Lehmann's bounds on two ³Σu⁺ levels of Be₂Li⁹⁺ (line, R = 1.25 bohr)

Two electrons move in the continuum around fixed nuclei: Be(1), Li and Be(2) lie on a line in that order, with spacing R, where R = 1.25. In atomic units Ĥ = h₁ + h₂ + 1/r₁₂, with h = −∇²/2 − 4/r_Be(1) − 3/r_Li − 4/r_Be(2). Energies omit the nuclear repulsion, 2·12/1.25 + 16/2.5 = 25.6. The point group is D∞h, of whose rotations about the z axis only multiples of 45° are used to sort the states. In the sector ³Σu⁺ (transforming like z), the levels are E₀ ≤ E₁ ≤ …, with each multiplet counted once. Enclose the lowest few together.

Energy bounds are rounded outwards (lower ones and ρ down, upper ones up), and certified gaps are rounded up. The height above E₀ and its percentage come from the printed bounds.

The states of h below −4 are counted by the eigenvalues above 1 of its Birman–Schwinger kernel. Expanding that in 1518 Sturmians, with a bound on the rest, shows that eigenvalue number 16 is at most 0.955, so there are only 15: 4×σg + 3×σu + 2×πu + πg + δg. Gaussian orbitals |i⟩ approximate those, and 2×πu + 2×σg + 2×σu + πg more allow for correlation. Bounds on their residuals prove h ≥ Σ eᵢ|i⟩⟨i| − 4(1 − P), where P projects on all 25. These are the main ones used below, with their radius about the centre of charge, their mean inverse distance from each kind of centre (which shows where they sit) and their e:

orbital | √⟨r²⟩ | ⟨1/r_Be(1)⟩ | ⟨1/r_Li⟩ | e
1σg | 1.20 | 1.98 | 1.10 | −12.202
1σu | 1.28 | 2.19 | 0.83 | −12.056
2σg | 0.729 | 1.07 | 2.87 | −10.538
2σu | 1.1 | 1.04 | 1.22 | −6.082
3σg | 1.5 | 0.70 | 1.12 | −5.449
3σu | 2.0 | 0.76 | 0.56 | −4.790
4σg | 2.0 | 0.78 | 0.77 | −4.642

Without repulsion a configuration has its bare energy, the sum of its e. A state with an electron outside P is only known to lie above −12.202 − 4 = −16.202, a ceiling on every bound from these orbitals. Bazley's projection restores part of the repulsion: by Cauchy–Schwarz, 1/r₁₂ is at least the operator that is (Q r₁₂ Q)⁻¹ on a set Q of configurations and 0 elsewhere, so that replacement lowers every level.

Alone in Q, a configuration is lifted by 1/⟨r₁₂⟩, which is less than its true ⟨1/r₁₂⟩, while the others stay at their bare energies. The lowest few are:

sector | configuration | bare | ⟨r₁₂⟩ | bare + 1/⟨r₁₂⟩ | ⟨1/r₁₂⟩
³Σu⁺ | 1σg 1σu | −12.202 − 12.056 = −24.258 | 2.322 | −23.83 | 0.459
³Σu⁺ | 1σu 2σg | −12.056 − 10.538 = −22.594 | 1.493 | −21.92 | 0.776
³Σu⁺ | 1σg 2σu | −12.202 − 6.082 = −18.284 | 1.481 | −17.61 | 0.866
³Σu⁺ | 1σu 3σg | −12.056 − 5.449 = −17.505 | 1.828 | −16.96 | 0.638
³Σu⁺ | 1σg 3σu | −12.202 − 4.790 = −16.992 | 2.132 | −16.52 | 0.614
³Σu⁺ | 1σu 4σg | −12.056 − 4.642 = −16.698 | 2.118 | −16.23 | 0.682
³Σu⁺ | 2σg 2σu | −10.538 − 6.082 = −16.620 | 1.305 | −15.85 | 0.964

That projection supplies a ρ ≤ Eₙ. Take the lowest n Ritz functions ψ of K correlated Gaussians, with upper bounds λ and residuals r = (Ĥ − λ)ψ. If their matrix of (Ĥ − x)(Ĥ − ρ) has k negative eigenvalues, then at least k levels lie between x and ρ, so Eₙ₋ₖ > x. That is Lehmann's bound. Even with half its kinetic energy, h is certified to stay above −26. So with T the electrons' kinetic energy and any s > 0, Ĥ + c ≥ (T + s)/2 for c = 52 + s/2. Dividing the product by Ĥ + c gives a weighted bound, in which (ρ + c)μ takes the place of ‖r‖² when x is near λ, for a certified μ ≥ 2⟨r|(T + s)⁻¹|r⟩. For comparison, "one by one" estimates the gap from applying that to single functions from the top down, each taking as its ρ the better of the result for the level above and Bazley's bound on it.

³Σu⁺ has 6·5 (σg⊗σu) + 4·2 (πu⊗πg) = 38 configurations. With Q made from the lowest orbitals:

orbitals | size of Q | E₀ ≥ | E₁ ≥ | E₂ ≥
2 | 1 | −23.828 | −22.594 | −18.284
3 | 2 | −23.815 | −21.886 | −18.284
8 | 5 | −23.813 | −21.850 | −17.581
15 | 14 | −23.812 | −21.845 | −17.559
19 | 23 | −23.811 | −21.836 | −17.522
25 | 38 | −23.809 | −21.831 | −17.512

Take n = 2, ρ = −17.512, s = 10 and c = 57. In brackets is each Ritz value's gap to its weighted lower bound, with both rounded outwards:

K | λ₀ | λ₁ | seconds
8 | −23.672 (1.528) | −21.650 (2.525) | 0.2
16 | −23.779 (0.357) | −21.778 (0.603) | 0.3
32 | −23.8003 (0.0372) | −21.806 (0.091) | 0.8
64 | −23.8027 (0.0034) | −21.8105 (0.0085) | 2.6
128 | −23.80293 (0.00023) | −21.81090 (0.00068) | 9.0
256 | −23.802949 (0.000031) | −21.810929 (0.000086) | 36

At K = 256, the certified gaps compare with the estimates from the matrix's diagonal alone:

level | ‖r‖²/(ρ − λ) | unweighted gap | μ(ρ + c)/(ρ − λ) | weighted gap | one by one
E₀ | 1.50/6.290949 ≈ 0.24 | 0.24 | 4.73×10⁻⁶·39.488/6.290949 ≈ 3.0×10⁻⁵ | 0.000031 | 8.4×10⁻⁵
E₁ | 1.27/4.298929 ≈ 0.30 | 0.30 | 9.25×10⁻⁶·39.488/4.298929 ≈ 8.5×10⁻⁵ | 0.000086 | 8.5×10⁻⁵

level | leading configurations (uncertified) | best enclosure | height above E₀
E₀ | 1σg 1σu over 99% | [−23.802980, −23.802949] | —
E₁ | 1σu 2σg 99% | [−21.811015, −21.810929] | [1.991934, 1.992051] (±0.0029%)